Anharmonic zero-point energy of bromochloroborane

In dimensionless normal coordinates q ∈ ℝ⁶, without rotational and Coriolis terms, model bromochloroborane (SMILES ClBBr) by H = Σωᵢ(pᵢ² + qᵢ²)/2 + V₃ + V₄ + 3Σqᵢ⁶, with pᵢ = −i∂ᵢ. In cm⁻¹, ω₁ = 2707 (B–H stretch), ω₂ = 1069 (bend), ω₃ = 854 (B–Cl stretch), ω₄ = 757 (bend), ω₅ = 634 (B–Br stretch) and ω₆ = 233 (bend), and

V₃ = −259q₁³ + 219q₁q₂² + 56q₁q₂q₃ + 341q₁q₄² − 41q₂²q₅ − 31q₃³ − 65q₃²q₅ + 36q₃q₅² − 15q₅³ − 22q₅²q₆,
V₄ = 34q₁⁴ − 110q₁²q₂² − 46q₁²q₂q₃ − 6.6q₁²q₃² − 147q₁²q₄² + 11q₂⁴ + 3.8q₂²q₃² + 36q₂²q₄² + 3.9q₂²q₅² + 2.5q₃⁴ + 2.9q₃²q₅² − 2.5q₃²q₆² + 26q₄⁴ − 1.4q₄²q₅² − 0.89q₄²q₆² + 0.27q₅⁴ + 0.89q₅²q₆² + 0.35q₆⁴.

These are the leading terms, rounded, of a fit to B3LYP/def2-TZVPP gradients, and the sextic wall is added by hand. Bound the lowest eigenvalue E. All claims are about this model, not about experiment.

Bounds, including any figure marked "at least", are rounded outwards (lower ones down, upper ones up), and the threshold for t is rounded up. Widths and percentages come from the printed numbers.

The wall is needed. Without it, the potential along q = t(−1, 0, 0, 1, 0, 0) is 1732t² − 82t³ − 87t⁴, negative beyond t = 4.02, so a wave packet moved out there has arbitrarily low energy.

The harmonic ground state has energy 3127, plus ¾(34 + 11 + 2.5 + 26 + 0.27 + 0.35) + ¼(−110 − 6.6 − 147 + 3.8 + 36 + 3.9 + 2.9 − 2.5 − 1.4 − 0.89 + 0.89) = 0.365 from V₄ and 33.75 from the wall. So E ≤ 3161.115. At second order, V₃'s mean slopes lower this by 108.5²/5414 + 28.5²/1708 + 75.5²/1268 + 11²/466 = 7.41, and its three-quantum states by 16.85 (6.89 from q₁q₄²). The result, 3136.86, is no bound.

For polynomials Wᵢ(q), ‖(∂ᵢ + Wᵢ)ψ‖² ≥ 0 says that pᵢ² ≥ ∂ᵢWᵢ − Wᵢ². So E ≥ L if the potential plus Σωᵢ(∂ᵢWᵢ − Wᵢ²)/2 − L is a sum of squares. A semidefinite program finds W and Gram matrices of sizes 62 and 22, which are then made exact and checked. The slack is the distance from L to the best upper bound, 3133.88, relative to the 27.2 by which the harmonic state lies above that.

terms in Wᵢ | coefficients | L | slack | time
linear | 31 | 1775.3 | 4990% | 1.4 s
linear, and qᵢ², qᵢ³ | 42 | 2442.5 | 2540% | 1.5 s
any quadratic (without qᵢ³) | 116 | 2530.7 | 2220% | 1.6 s
cubic in qᵢ and one other mode | 162 | 3103.6 | 111% | 1.7 s
any cubic | 332 | 3119.6 | 53% | 6.2 s

Ritz's method gives E ≤ 3151.18 with up to 2 quanta (28 states), 3134.34 with up to 4 quanta (210 states), 3134.03 with up to 6 quanta (924 states) and 3133.88 with up to 10 quanta (8008 states).

The last certificate's largest terms are

W₁ ≈ 0.991q₁ − 0.094q₁² + 0.065q₄² − 0.045
W₂ ≈ 1.01q₂ + 0.107q₁q₂ − 0.049q₁²q₂ − 0.026q₂q₅
W₃ ≈ 1.009q₃ − 0.053q₃q₅ − 0.035q₃² − 0.024
W₄ ≈ 0.986q₄ + 0.218q₁q₄ − 0.068q₁²q₄ + 0.044q₂²q₄
W₅ ≈ 1.012q₅ − 0.084 + 0.033q₃q₅ − 0.029q₃²
W₆ ≈ 1.027q₆ − 0.037 + 0.035q₆³ − 0.018q₅²

To first order, 341q₁q₄² calls for 2·341/4221 = 0.16 as the coefficient of q₁q₄ in W₄; the optimum has 0.22. The dual program is a relaxation: it minimizes the energy over moments of q that obey just these inequalities. The next table gives the fall in L when one Wᵢ alone is kept linear, and uncertified moments for linear W / cubic W / the best Ritz state.

mode | loss | ⟨q⟩ | ⟨q²⟩ | ⟨q⁴⟩
1 (2707) | 520 | −0.261 / 0.040 / 0.038 | 1.150 / 0.527 / 0.519 | 14.18 / 0.83 / 0.81
2 (1069) | 20 | 0.012 / 0.001 / 0.001 | 1.179 / 0.501 / 0.492 | 12.36 / 0.77 / 0.71
3 (854) | 15 | 0.028 / 0.031 / 0.029 | 0.879 / 0.496 / 0.488 | 3.34 / 0.74 / 0.70
4 (757) | 13 | 0 | 1.229 / 0.492 / 0.486 | 16.40 / 0.76 / 0.69
5 (634) | 6.0 | 0.145 / 0.110 / 0.105 | 0.587 / 0.500 / 0.491 | 1.17 / 0.75 / 0.71
6 (233) | 2.9 | 0.049 / 0.041 / 0.038 | 0.516 / 0.468 / 0.457 | 0.39 / 0.66 / 0.60

Of the first row's slack, the second row (one-mode terms) removes 49%, and the fourth (those and pairs of modes) 98%. For this model of bromochloroborane, 3119.6 ≤ E ≤ 3133.88, a width of 0.46% of E. The harmonic value 3127 is not excluded, and the second-order one is too high by at least 2.9. With the wall raised from 3, the same methods give [3157, 3188] (width 31) at 9 and [3261, 3324] (width 63) at 30.

Gaps and ratios use the printed bounds unless stated. Intermediate decimals and uncertified values are each rounded from full precision. The final lower bound is the row 'any cubic', and needs its whole certificate, not just the terms printed.